NH⁷⁺ at a bond length of 0.8, lowest π state: finding a lower bound with a short, complete proof

An electron moves around two fixed nuclei on the z axis: A, of charge 7, at z = −0.4, and B, of charge 1, at z = 0.4. Its distances are a from A and b from B. E is the lowest level with angular momentum 1 about the z axis. In atomic units, without the constant Coulomb energy between A and B,
  H = −∇²/2 + V, with V = −7/a − 1/b.
A large variational calculation gives a computed E, which guides the searches but is not used in the proofs. The task is to prove a lower bound without a basis set, and to find an upper bound.

The configurations are |a − b| ≤ 0.8 ≤ a + b. Let c = (a² + b² − 0.64)/(2ab), the cosine of the angle between the directions to A and B. The lowest state is unique and has no nodes beyond those that its symmetry forces, so it is χ times a function of a and b, where χ = x + iy. As ∇²χ = 0, ∇²(χf) = χΔf, where Δf = ∇²f + 2∇χ·∇f/χ. Then
  |∇a|² = 1, |∇b|² = 1, ∇a·∇b = c, Δa = 4/a, Δb = 4/b.

The local energy of φ = χ exp(−S) is
  W = Hφ/φ = V + ΔS/2 − |∇S|²/2.
For any state ψ of this form, integration by parts gives ⟨ψ|H − W|ψ⟩ = ∫|∇ψ − ψ∇φ/φ|²/2 ≥ 0, so E ≥ inf W (Barta's inequality). Here S must be finite inside the region. It may have cusps, but no kink across a surface, which would add a delta function to W. To be checked by hand, the proof must be short, so allow at most 20 terms in the numerator of W minus a constant, as one fraction in a and b. Limits are for ε → 0⁺. Proved bounds are rounded outwards, the window comes from the printed bounds, and its percentage is rounded up.

A beam search adds simple terms to S one at a time, within that limit, with constants sized from the variational calculation. At each step it keeps up to three forms of S, judged by their gap to the computed E and the length of the numerator, and in all it tries about 14. The steps below retrace the winning form, and show in hindsight that all but the last fall short of the final bound. Each new term is compared with others that are picked afterwards, from those that do clearly worse, or from the best few of those that are too long for the search.

Start with S = αa + βb, for which
  W = (2α − 7)/a + (2β − 1)/b − α²/2 − β²/2 − αβc.
A search over simple configurations finds a few that bound inf W from above.
  At a = ε, b = 0.8 + ε (at A), εW tends to C₁ = 2α − 7, which must not be negative.
  At a = 1.3, b = 0.5 (on the axis, on the side of B), W is W₁ = −α²/2 − αβ − β²/2 + 20α/13 + 4β − 96/13.
So inf W ≤ W₁ + 16C₁/13 = −α²/2 − αβ − β²/2 + 4α + 4β − 16 = −8 − (α + β − 4)²/2. Whatever the coefficients, that is at most −8.

Some candidates for a term γf, with all the coefficients optimized (computed):
  f | terms in the numerator | best γ | inf W
  ln(1.8 + a − b) | 15 | 0.76 | −7.36
  (a − b)³ | 22 | no gain (meaning under about 1% of what is left to gain)
  (a − b)⁶ | 56 | −0.16 | −7.48
  ab/(a + b) | 20 | 0.77 | −7.39
The winning form has f = ln(1.8 + a − b), for which Δf = 4/(a(1.8 + a − b)) − 4/(b(1.8 + a − b)) + 2(c − 1)/(1.8 + a − b)², so that S = αa + βb + γ ln(1.8 + a − b).
The optimum has α ≈ 2.93, β ≈ 0.817 and γ ≈ 0.760. To leave room to round the coefficients, aim for E ≥ −7.38. No short proof of that is found, nor of E ≥ −7.4, so settle for E ≥ −7.5.

Round the coefficients to fractions one at a time, optimizing the rest again. Repeat with larger denominators, and keep the shortest proof found. With S = 3a + 5b/6 + 2 ln(1.8 + a − b)/3,
  ∂S/∂a = 3 + 2/(3(1.8 + a − b)) = (91 + 45a − 45b)/(3(9 + 5a − 5b))
  ∂S/∂b = 5/6 − 2/(3(1.8 + a − b)) = 25(1 + a − b)/(6(9 + 5a − 5b))
  ΔS = 12/a + 10/(3b) + 8/(3a(1.8 + a − b)) − 8/(3b(1.8 + a − b)) + 4(c − 1)/(3(1.8 + a − b)²)
Multiply W + 7.5 by D = 72ab(9 + 5a − 5b)², which is positive, one part at a time:
  D(V + 7.5) = −5832a − 40824b − 6480a² + 4860ab + 45360b² − 1800a³ + 39600a²b − 25200ab² − 12600b³ + 13500a³b − 27000a²b² + 13500ab³
  DΔS/2 = −384 + 5400a + 39312b + 9000a² + 31680ab − 40680b² + 3000a³ + 4800a²b − 18600ab² + 10800b³
  D|∇S|²/2 = 4ab(91 + 45a − 45b)² + 2(1 + a − b)(91 + 45a − 45b)(−16 + 25a² + 25b²) + 625ab(1 + a − b)²
    = −2912 − 4352a + 4352b + 3110a² + 36629ab + 3110b² + 6800a³ + 27210a²b − 27210ab² − 6800b³ + 2250a⁴ + 4225a³b − 12950a²b² + 4225ab³ + 2250b⁴
  N = D(W + 7.5) = 2528 + 3920a − 5864b − 590a² − 89ab + 1570b² − 5600a³ + 17190a²b − 16590ab² + 5000b³ − 2250a⁴ + 9275a³b − 14050a²b² + 9275ab³ − 2250b⁴
Put a = 4/5 − 4v/5 + w and b = 4v/5 + w, with 0 ≤ v ≤ 1 and w ≥ 0. Then
  25N = 37440 + 443984v − 64220w − 1417392v² + 79040vw + 46475w² + 1327872v³ − 24320v²w − 57200vw² − 379904v⁴ + 17600v²w²
    Its terms come closest to cancelling near v = 0.87, w = 0.71, so try simple squares, including some that are small there, and choose among them by linear programming:
    = 14000(1 − v)²(1 − w)² + (269 + 7500v + 142w²)(4 − 5v)² + 14000(1 − v)(1 − w)² + 841(3 − 4w)²/2 + 9445w²(1 − v) + (1 − v)³(2703 + 761597v + 3744w + 448v² + 1312vw + 60w² + 64v²w + 30vw² + 10v²w²)/2 + 445v⁴/2 + 224v⁵ + 560v⁴w + 32v⁵w + 5v⁵w²
In the final forms, every term is a product of squares and of factors that are nonnegative in the allowed ranges, so W ≥ −7.5 everywhere, and E ≥ −7.5.

For an upper bound, try ψ = χP exp(−S), with S = α(a + b) and P a polynomial. With the parameters optimized (computed), a constant polynomial gives −6.044. Add up to three more terms, one at a time, for as long as each closes at least 5% of the gap to the computed E and leaves the working short.
For the first of them, 13 candidates are tried. The best, and a few of those that do clearly worse, would give:
  b³: −7.098
  b: −6.725
  a²: −6.211
Keep b³.
The other 12 are tried for the next term, and are listed in the same way:
  a: −7.118
  a³: −7.108
  b²: −7.098
Keep a.
The other 11 are tried for the next term, and are listed in the same way:
  (a − b)²: −7.121
  (a − b)⁴: −7.122
  b⁴: −7.128
  a²: −7.119
  b²: −7.118
Keep b⁴.

Take S = 16(a + b)/5 and P = 2 + 6b³ − a + 3b⁴. By the variational principle E ≤ ⟨WP² + |∇P|²/2⟩/⟨P²⟩, where ⟨X⟩ is the mean of X with weight |χ|² exp(−2S). Here
  W = V + ΔS/2 − |∇S|²/2 = −3/(5a) + 27/(5b) − 256(1 + c)/25
  P² = 4 − 4a + a² + 24b³ − 12ab³ + 12b⁴ − 6ab⁴ + 36b⁶ + 36b⁷ + 9b⁸
  |∇P|²/2 = 1/2 − 18b²c + 162b⁴ − 12b³c + 216b⁵ + 72b⁶
Put a = 0.4(λ + μ) and b = 0.4(λ − μ). The volume element times |χ|² is proportional to (1 − μ²)(λ² − 1)(λ² − μ²), with μ from −1 to 1 and λ from 1 to ∞. Every integrand is then a polynomial times exp(−kλ), and the integrals Aₙ of λⁿ exp(−kλ) obey Aₙ = A₀ + nAₙ₋₁/k.
With the exact means, ⟨P²⟩ ≈ 32.111 and ⟨WP² + |∇P|²/2⟩ ≈ −228.82, which proves E ≤ −7.125.

Together, −7.5 ≤ E ≤ −7.125, a window of 0.375. The continuum for this symmetry starts at 0, so the state is bound, and the window is at most 5.3% of its binding energy.